Delsarte–Yudin bounds for 115 particles on the sphere S³ with the long-range repulsion −r^(3/2)

N = 115 classical particles lie on the unit sphere in ℝ⁴, and r is the chord between two. The energy E sums −r^(3/2) over all 6555 pairs, and E₀ is its minimum.

Bounds are rounded outwards (lower ones down, upper ones up). Gaps come from the printed bounds, and shares of the gap are rounded so that they add up.

With t = x·y = 1 − r²/2, a pair has f(t) = −(2 − 2t)^(3/4). The zonal polynomials of S³ are P₁ = t, P₂ = (4t² − 1)/3, P₃ = 2t³ − t, P₄ = (16t⁴ − 12t² + 1)/5, P₅ = (16t⁵ − 16t³ + 3t)/3, P₆ = (64t⁶ − 80t⁴ + 24t² − 1)/7, P₇ = 16t⁷ − 24t⁵ + 10t³ − t, … By the addition theorem, each structure factor S_k = 1 + (2/115) Σ_pairs P_k(t) is a sum of squares. For h = Σ c_k P_k,
E = 6612.5 c₀ − 57.5 h(1) + Σ_pairs (f − h) + 57.5 Σ_(k≥1) c_k S_k,
so E₀ ≥ 6612.5 c₀ − 57.5 h(1) if h ≤ f and c₁, c₂, … ≥ 0.

Where should h touch f? The uniform moments are ⟨t^j⟩ = 0, 1/4, 0, 1/8, 0, 5/64, 0, 7/128, 0, … If S₁ to S_m vanished, a particle's 114 partners would have Σ t^j = 115⟨t^j⟩ − 1 = −1, 111/4, −1, 107/8, −1, 511/64, −1, 677/128, −1, … up to j = m. Rule m, the Gauss or Radau quadrature for these sums, puts w partners at each root t of a polynomial. As f's derivatives are nonnegative, its Hermite interpolant there is an h ≤ f. Each has c_k ≥ 0, and proves E₀ ≥ 57.5 Σ w f. The last column is the rule's own 1 + Σ w P_(m+1)(t), which no real configuration can make negative. The table skips some m, and its entries are calculated from the unrounded t and w.
m | polynomial | t (w) | f(t) | lower bound | S_(m+1)
1 | 114t + 1 | −0.009 (114) | −1.693 | −11097 | −37
2 | (t + 1)(452t − 107) | −1 (22.63), 0.237 (91.37) | −2.828, −1.373 | −10895.7 | −41
3 | 440t² + 12t − 107 | −0.507 (56.44), 0.480 (57.56) | −2.287, −1.030 | −10833.4 | −21
4 | (t + 1)(642t² − 190t − 107) | −1 (8.01), −0.286 (62.98), 0.582 (43.01) | −2.828, −2.031, −0.8740 | −10820.2 | −23
7 | 272t⁴ + 32t³ − 192t² − 12t + 15 | −0.815 (15.14), −0.331 (39.97), 0.268 (41.03), 0.761 (17.86) | −2.630, −2.085, −1.331, −0.5749 | −10810.588 | −9.0
9 | 320t⁵ + 80t⁴ − 288t³ − 48t² + 48t + 3 | −0.875 (8.69), −0.532 (26.4), −0.060 (36.31), 0.420 (29.54), 0.796 (13.06) | −2.695, −2.316, −1.757, −1.117, −0.5098 | −10810.0370 | −4.2
10 | (t + 1)(2880t⁵ − 80t⁴ − 2400t³ + 48t² + 360t − 3) | −1 (1.05), −0.795 (12.85), −0.436 (27.4), 0.008 (33.55), 0.450 (26.8), 0.801 (12.35) | −2.828, −2.608, −2.207, −1.671, −1.074, −0.5004 | −10809.9955 | −0.75
11 | 1536t⁶ + 1344t⁵ − 1360t⁴ − 1120t³ + 240t² + 168t − 3 | −0.962 (2.1), −0.767 (13.2), −0.418 (26.98), 0.017 (32.95), 0.453 (26.48), 0.802 (12.29) | −2.788, −2.577, −2.185, −1.660, −1.070, −0.4997 | −10809.9931 | 9.2
At m = 12, the rule has a root outside (−1, 1). Rule 11 has S₁₃ = 4.2, S₁₄ = −6.4, S₁₅ = 0.54, S₁₆ = 1.0, S₁₇ = 0.74.

For an explicit h of degree 7, round the nodes to −0.8, −0.8, −0.35, −0.35, 0.25, 0.25, 0.75, 0.75 (doubled where h is tangent). Calculated unrounded and shown to 7 decimals, f's divided differences are
order 0: −2.6135263, −2.6135263, −2.1063126, −2.1063126, −1.355403, −1.355403, −0.5946036, −0.5946036
order 1: 1.0889693, 1.1271416, 1.1701737, 1.251516, 1.355403, 1.5215989, 1.7838107
order 2: 0.0848273, 0.0956268, 0.1355705, 0.1731451, 0.3323918, 0.5244236
order 3: 0.0239988, 0.0380416, 0.0626242, 0.1447697, 0.3840635
order 4: 0.0133741, 0.023412, 0.0746777, 0.2175398
order 5: 0.0095599, 0.0330747, 0.1298746
order 6: 0.0151708, 0.0624516
order 7: 0.0305037
h = −2.6135263 + 1.0889693(t + 0.8) + 0.0848273(t + 0.8)² + 0.0239988(t + 0.8)²(t + 0.35) + 0.0133741(t + 0.8)²(t + 0.35)² + 0.0095599(t + 0.8)²(t + 0.35)²(t − 0.25) + 0.0151708(t + 0.8)²(t + 0.35)²(t − 0.25)² + 0.0305037(t + 0.8)²(t + 0.35)²(t − 0.25)²(t − 0.75)
= −1.6818622 + 1.2614563t + 0.1594619t² + 0.0646001t³ + 0.0221625t⁴ + 0.0199378t⁵ + 0.0471997t⁶ + 0.0305037t⁷
= −1.635539 + 1.3066596 P₁ + 0.1519752 P₂ + 0.0556143 P₃ + 0.0253632 P₄ + 0.0123175 P₅ + 0.0051625 P₆ + 0.0019065 P₇.
Here f − h = (t + 0.8)²(t + 0.35)²(t − 0.25)²(t − 0.75)² f⁽⁸⁾(ξ)/40320 ≥ 0, h(1) = −0.0765402 and E₀ ≥ −10810.61.

Rule 11 violates S₁₄ ≥ 0. Linear programs go further, with h ≤ f proved in interval arithmetic.
degree | k > 11 held at S_k ≈ 0 | nearest shells t (w) with w ≥ 0.01, uncertified | lower bound | next S_k ≤ −0.002 (k ≤ 32) | seconds
14 | 14 | 0.047 (29.34), 0.458 (25.75), 0.802 (12.2) | −10809.9900 | S₁₅ = −3.2 | 0.06
15 | 13, 14, 15 | 0.103 (20.81), 0.464 (24.79), 0.803 (12.12) | −10809.9877 | S₁₆ = −3.0 | 0.08
16 | 13, 14, 15, 16 | 0.201 (13.39), 0.476 (22.67), 0.804 (11.98) | −10809.9840 | S₁₇ = −2.4 | 0.09
17 | 13, 14, 15, 16, 17 | 0.275 (12.31), 0.489 (20.1), 0.804 (11.88) | −10809.9816 | S₁₈ = −1.1 | 0.07
32 | 13, 14, 15, 16, 17, 18, 21, 22, 25, 26, 27, 28 | 0.303 (12.45), 0.495 (18.76), 0.804 (11.84) | −10809.9808 | – | 0.2

The best of 187 numerical descents has, numerically, 44 kinds of site, with t from −1 to 0.850. Its verified energy gives −10809.9808 ≤ E₀ ≤ −10809.9596. Random positions average −10718.11, so the correlation energy (the amount that the upper bound saves) is 91.85. Relative to the correlation energy, the gap is 313% at degree 1, 93% at 2, 26% at 3, 11% at 4, 0.68% at 7, 0.084% at 9, 0.039% at 10, 0.036% at 11, 0.033% at 14, 0.031% at 15, 0.027% at 16, 0.024% at 17 and 0.023% at 32.

Of the remaining gap of 0.0212, Σ (f − h) supplies 35.8% (all shares are uncertified, and from unrounded values). Here the trial's pairs are assigned to the relaxed optimum's nearest shell in t, for the first 7 of 12:
r | partners, relaxed | partners, trial | share of gap
0.625 | 11.8 | 11.83 | 30.9%
1.005 | 18.8 | 18.85 | 4.5%
1.181 | 12.4 | 12.8 | 0.3%
1.418 | 26.4 | 24.75 | 0.1%
1.502 | 2.36 | 3.9 | under 0.1%
1.621 | 11.3 | 11.67 | under 0.1%
1.735 | 17.4 | 16.28 | under 0.1%
The S_k supply 64.2%, with 19.7% from those that the next table leaves out. Forbidding P_k at degree 32 adds the last column to the relative gap. A 0 means zero within the solvers' tolerance.
k | c_k | relaxed S_k | trial S_k | share of gap | loss
1 | 1.31 | 0 | 3.7×10⁻¹⁰ | under 0.1% | 5300%
2 | 0.153 | 0 | 1.1×10⁻⁶ | under 0.1% | 250%
8 | 0.00202 | 0 | 0.013 | 6.9% | 0.60%
9 | 0.000781 | 0 | 0.060 | 12.8% | 0.20%
10 | 0.000195 | 0 | 0.32 | 17.0% | 0.023%
11 | 0 | 1.5 | 1.3 | 0% | 0
12 | 0 | 7.7 | 6.9 | 0% | 0
13 | 5.92×10⁻⁵ | 0 | 0.28 | 4.6% | 0.0023%
14 | 0.000101 | 0 | 0.12 | 3.2% | 0.0097%

No slack term can exceed the gap, so a ground state has every r ≥ 0.2 (by interval bounds on the last f − h; the trial's least is 0.547) and S₁ ≤ 0.0212/(57.5c₁) ≤ 0.00029, or |Σx| ≤ 0.19.